Ground-state bootstrap of a Fermi–Pasta–Ulam–Tsingou chain with fixed ends

On the whole of ℝ³, with ħ = 1, H = ½(p_x² + p_y² + p_z²) + V and
  V = 0.1[x⁴ + (y − x)⁴ + (z − y)⁴ + z⁴].
Bound the ground energy E₀ on both sides.

Bounds, including derived ones, are rounded outwards (lower ones down, upper ones up). Widths, growth factors and percentages come from the printed numbers, and keep two significant digits.

Expanded, V = 0.2x⁴ − 0.4x³y + 0.6x²y² − 0.4xy³ + 0.2y⁴ − 0.4y³z + 0.6y²z² − 0.4yz³ + 0.2z⁴. The ground state is invariant under (x, y, z) → (−x, −y, −z) and (x, z) → (z, x). The partial derivatives of V are
  V_x = 0.8x³ − 1.2x²y + 1.2xy² − 0.4y³
  V_y = −0.4x³ + 1.2x²y − 1.2xy² + 0.8y³ − 1.2y²z + 1.2yz² − 0.4z³
  V_z = −0.4y³ + 1.2y²z − 1.2yz² + 0.8z³
Stationarity, ⟨[H, O]⟩ = 0, gives
  O = xp_x: ⟨p_x²⟩ = 0.8⟨x⁴⟩ − 1.2⟨x³y⟩ + 1.2⟨x²y²⟩ − 0.4⟨xy³⟩
  O = yp_y: ⟨p_y²⟩ = −0.4⟨x³y⟩ + 1.2⟨x²y²⟩ − 1.2⟨xy³⟩ + 0.8⟨y⁴⟩ − 1.2⟨y³z⟩ + 1.2⟨y²z²⟩ − 0.4⟨yz³⟩
  O = xp_y − yp_x: −0.4⟨x⁴⟩ + 0.4⟨x³y⟩ − 0.4⟨xy³⟩ − 1.2⟨xy²z⟩ + 1.2⟨xyz²⟩ − 0.4⟨xz³⟩ + 0.4⟨y⁴⟩ = 0
  O = yp_z − zp_y: 0.4⟨x³z⟩ − 1.2⟨x²yz⟩ + 1.2⟨xy²z⟩ − 0.4⟨y⁴⟩ + 0.4⟨y³z⟩ − 0.4⟨yz³⟩ + 0.4⟨z⁴⟩ = 0
So E₀ = ⟨ε⟩, with ε = 0.6x⁴ − 1.2x³y + 1.8x²y² − 1.2xy³ + 0.6y⁴ − 1.2y³z + 1.8y²z² − 1.2yz³ + 0.6z⁴.

Every state has ⟨O†O⟩ ≥ 0, and the ground state also has ⟨O†[H, O]⟩ ≥ 0, as O cannot lower its energy. For O = ∂_x + W, with a polynomial W, these are ⟨P⟩ ≥ 0 and ⟨N⟩ ≥ 0, where
  P = xV_x + W² − W_x, N = ½V_xx − 2WV_x + 0.5|∇W|², and likewise in the other variables.

From below:
  O = ∂_x + 0.78x − 0.26y − 0.05z: P₁ = 0.8x⁴ − 1.2x³y + 1.2x²y² − 0.4xy³ + 0.6084x² − 0.4056xy − 0.078xz + 0.0676y² + 0.026yz + 0.0025z² − 0.78
  O = ∂_y − 0.26x + 0.82y − 0.26z: P₂ = −0.4x³y + 1.2x²y² − 1.2xy³ + 0.8y⁴ − 1.2y³z + 1.2y²z² − 0.4yz³ + 0.0676x² − 0.4264xy + 0.1352xz + 0.6724y² − 0.4264yz + 0.0676z² − 0.82
  O = ∂_z − 0.05x − 0.26y + 0.78z: P₃ = −0.4y³z + 1.2y²z² − 1.2yz³ + 0.8z⁴ + 0.0025x² + 0.026xy − 0.078xz + 0.0676y² − 0.4056yz + 0.6084z² − 0.78
  ε − 0.5P₁ − 0.5P₂ − 0.5P₃ = 0.2x⁴ − 0.4x³y + 0.6x²y² − 0.4xy³ + 0.2y⁴ − 0.4y³z + 0.6y²z² − 0.4yz³ + 0.2z⁴ − 0.33925x² + 0.403xy + 0.0104xz − 0.4038y² + 0.403yz − 0.33925z² + 1.19
This equals 0.88 + vᵀGv, where the positive pivots of G's Gaussian elimination show that it is a sum of squares:
  v = (z², yz, y², xz, xy, x², 1), G = [0.2, −0.2, 0.108, 0, −0.0165, −0.0035, −0.169625; −0.2, 0.384, −0.2, 0.0165, 0.018, −0.0165, 0.2015; 0.108, −0.2, 0.2, −0.018, −0.2, 0.108, −0.2019; 0, 0.0165, −0.018, 0.007, 0.0165, 0, 0.0052; −0.0165, 0.018, −0.2, 0.0165, 0.384, −0.2, 0.2015; −0.0035, −0.0165, 0.108, 0, −0.2, 0.2, −0.169625; −0.169625, 0.2015, −0.2019, 0.0052, 0.2015, −0.169625, 0.31], pivots ≈ 0.20, 0.18, 0.096, 0.0045, 0.0019, 0.039, 0.013
Hence E₀ ≥ 0.88.

From above:
  O = ∂_x + 1.8x − 0.1y − 0.1z: N₄ = −2.88x⁴ + 4.48x³y + 0.16x³z − 4.56x²y² − 0.24x²yz + 1.68xy³ + 0.24xy²z − 0.08y⁴ − 0.08y³z + 1.2x² − 1.2xy + 0.6y² + 1.63
  O = ∂_y − 0.1x + 1.8y − 0.1z: N₅ = −0.08x⁴ + 1.68x³y − 0.08x³z − 4.56x²y² + 0.24x²yz + 4.48xy³ − 0.48xy²z + 0.24xyz² − 0.08xz³ − 2.88y⁴ + 4.48y³z − 4.56y²z² + 1.68yz³ − 0.08z⁴ + 0.6x² − 1.2xy + 1.2y² − 1.2yz + 0.6z² + 1.63
  O = ∂_z − 0.1x − 0.1y + 1.8z: N₆ = −0.08xy³ + 0.24xy²z − 0.24xyz² + 0.16xz³ − 0.08y⁴ + 1.68y³z − 4.56y²z² + 4.48yz³ − 2.88z⁴ + 0.6y² − 1.2yz + 1.2z² + 1.63
  −ε − 0.3N₄ − 0.3N₅ − 0.3N₆ = 0.288x⁴ − 0.648x³y − 0.024x³z + 0.936x²y² − 0.624xy³ − 0.024xz³ + 0.312y⁴ − 0.624y³z + 0.936y²z² − 0.648yz³ + 0.288z⁴ − 0.54x² + 0.72xy − 0.72y² + 0.72yz − 0.54z² − 1.467
This equals −2.17 + vᵀGv:
  v = (z², yz, y², xz, xy, x², 1), G = [0.288, −0.324, 0.146, −0.012, 0.02, −0.0385, −0.27; −0.324, 0.644, −0.312, −0.02, −0.006, 0.02, 0.36; 0.146, −0.312, 0.312, 0.006, −0.312, 0.146, −0.36; −0.012, −0.02, 0.006, 0.077, −0.02, −0.012, 0; 0.02, −0.006, −0.312, −0.02, 0.644, −0.324, 0.36; −0.0385, 0.02, 0.146, −0.012, −0.324, 0.288, −0.27; −0.27, 0.36, −0.36, 0, 0.36, −0.27, 0.703], pivots ≈ 0.29, 0.28, 0.16, 0.072, 0.016, 0.097, 0.026
Hence E₀ ≤ 2.17.

Give weight 1 to x, y and z and weight 2 to each momentum. Both conditions, for all O up to a total weight, and stationarity, for products of two such O, form a semidefinite program in the moments. Its least and greatest ⟨H⟩ bound E₀, and its duals are checked exactly. The width between the bounds is relative to the zero-point energy, E₀ − min V ≈ 1.27.

constraints | free moments | lower | upper | width | seconds
⟨V⟩ with position moments only | 13 | 0 | none | — | 0.03
weight 2, without ⟨O†[H, O]⟩ ≥ 0 | 12 | 0.89 | none | — | 0.03
weight 2 (13 operators) | 12 | 0.89 | 1.86 | 0.76 | 0.05
weight 3 (32 operators) | 32 | 1.2652 | 1.304 | 0.031 | 0.1
weight 4 (71 operators) | 65 | 1.268132 | 1.26863 | 3.9×10⁻⁴ | 0.8
weight 5 (140 operators) | 129 | 1.26815239 | 1.2681536 | 9.5×10⁻⁷ | 7
weight 6 (259 operators) | 225 | 1.26815251 | 1.26815253 | 1.6×10⁻⁸ | 76

Trial states give E₀ ≤ 1.41 (Hartree product) and E₀ ≤ 1.26815252 (24 oscillator states a variable). The bootstrap's upper bound passes the first at weight 3.

With constraints left out at weight 4, each bound's distance from the opposite end of the best interval, [1.26815251, 1.26815252], grows by the factor in brackets:

restriction | lower | upper
no O above weight 2 mixes variables | 1.15 (×5800) | 1.48 (×440)
⟨O†[H, O]⟩ ≥ 0 only to weight 3, stationarity kept | 1.2652 (×140) | 1.304 (×75)
⟨O†O⟩ only to weight 3 | 1.2656 (×120) | 1.280 (×25)
no O of weight 4 acts on x or z | 1.2657 (×120) | 1.301 (×69)
no O of weight 4 acts on y | 1.26717 (×48) | 1.285 (×35)

The same constraints bound other means. The further columns are uncertified.

mean of | certified at weight 4 | a loose optimum at weight 2, without ⟨O†[H, O]⟩ ≥ 0 | Hartree product state
x² | [0.52046, 0.52140] | 0.74 | 0.43
y² | [0.5570, 0.5585] | 0.78 | 0.37
xy | [0.18692, 0.18772] | 0.28 | 0 within 10⁻⁴
xz | [0.08597, 0.08677] | 0.14 | 0 within 10⁻⁴
x⁴ | [0.7514, 0.7527] | 0.56 | 0.51
p_x² | [0.55765, 0.55797] | 0.39 | 0.59

The covariance of x and y is in [0.18692, 0.18772], so they are correlated. The variance of y is at least 0.557, so the dipole sum rule makes its polarizability at least 4 × 0.557² ≥ 1.240. A Gaussian with variances 0.42, 0.37 and 0.42 gives E₀ ≤ 1.414, above the best upper bound by 11% of the zero-point energy.